Building the Kantorovich potential of three electrons on 6 sites of a triangular lattice

A finite lattice model has three electrons, at most one per site. Along two unit vectors at 60°, the sites are A (1,0), B (2,0), C (0,1), D (1,1), E (2,1), F (1,2):

   A B
  C D E
     F

The Coulomb pair energy 60/r is rounded to w = 60, 35, 30 at squared distances r² = 1, 3, 4. The mean occupations are ρ = A 0.7, B 0.2, C 0.6, D 0.6, E 0.5, F 0.4. A plan is a mixture of configurations (lists of occupied sites) with these means, and V is the least mean repulsion of any plan. No quantum state with these occupations has less.

The pair energies are
   B  C  D  E  F
A 60 60 60 35 30
B    35 60 60 35
C       60 30 35
D          60 60
E             60

Given any potential u on the sites, call a configuration's repulsion minus its sum of u its net energy. If c is the lowest of the 20 net energies, averaging gives V ≥ c + Σ u_i ρ_i. Start from the Fermi–Amaldi potential, 2/3 of Σ_{j≠i} w_ij ρ_j, rounded: u = A 76, B 95, C 76, D 96, E 76, F 77. The lowest is BCF, with c = 105 − 95 − 76 − 77 = −143, so V ≥ −143 + 244.2 = 101.2.

If every lowest configuration has at most k electrons in a set S, but ρ(S) > k, raising u on S by δ gains δ(ρ(S) − k), until a fuller configuration ties. Each step scans many sets for an S with a large gain. It lists the configurations that are lowest, then one that ties with them soonest and its present net energy. A site written twice counts double, and is raised by 2δ.
1. S = ACDEF has ρ = 2.8 but gets 2 from BCF. ACF has 3 there, at 125 − 76 − 76 − 77 = −104, so δ = 39. Now u = (115, 95, 115, 135, 115, 116), c = −221, V ≥ 132.4.
2. S = ABCD has ρ = 2.1 but gets at most 2 from ACF, AEF, BCF, CEF. BCD has 3 there, at 155 − 95 − 115 − 135 = −190, so δ = 31. Now u = (146, 126, 146, 166, 115, 116), c = −283, V ≥ 135.5.
3. S = DEF has ρ = 1.5 but gets 1 from ACF, BCD, BCF. ADF has 2 there, at 150 − 146 − 166 − 116 = −278, so δ = 5. Now u = (146, 126, 146, 171, 120, 121), c = −288, V ≥ 138.
4. S = E has ρ = 0.5 but gets none from ACF, ADF, BCD, BCF. ACE has 1 there, at 125 − 146 − 146 − 120 = −287, so δ = 1. Now u = (146, 126, 146, 171, 121, 121), c = −288, V ≥ 138.5.
5. S = ABBDEEF has ρ = 3.1 but gets at most 3 from ACE, ACF, ADF, BCD, BCF, CDE. ADE has 4 there, at 155 − 146 − 171 − 121 = −283, so δ = 5. Now u = (151, 136, 146, 176, 131, 126), c = −303, V ≥ 139.

The lowest configurations can now be mixed into ρ, and such a plan attains the bound:
probability | configuration | repulsion | sum of u
0.3 | ACE | 60 + 35 + 30 = 125 | 428
0.3 | ADF | 60 + 30 + 60 = 150 | 453
0.1 | ADE | 60 + 35 + 60 = 155 | 458
0.1 | BCD | 35 + 60 + 60 = 155 | 458
0.1 | BCF | 35 + 35 + 35 = 105 | 408
0.1 | CDE | 60 + 30 + 60 = 150 | 453
Hence V = 0.3·125 + 0.3·150 + 0.1·155 + 0.1·155 + 0.1·105 + 0.1·150 = 139, which is 44.05 below the mean field, Σ_{i<j} w_ij ρ_i ρ_j = 183.05. Relative to that 44.05, the gap was 86% initially, 15% after step 1, 2.3% after step 3 and 1.1% after step 4.

Other starting points would have given:
trial potential | u, rounded | lowest | V ≥ | gap
zero | 0, 0, 0, 0, 0, 0 | BCF | 105 | 77%
the Hartree potential Σ_{j≠i} w_ij ρ_j | 114, 143, 114, 144, 115, 115 | BCF | 99.7 | 89%
the potential of ρ less the one unit of charge nearest the site (its own first) | 96, 95, 90, 120, 85, 79 | BCF | 127.3 | 27%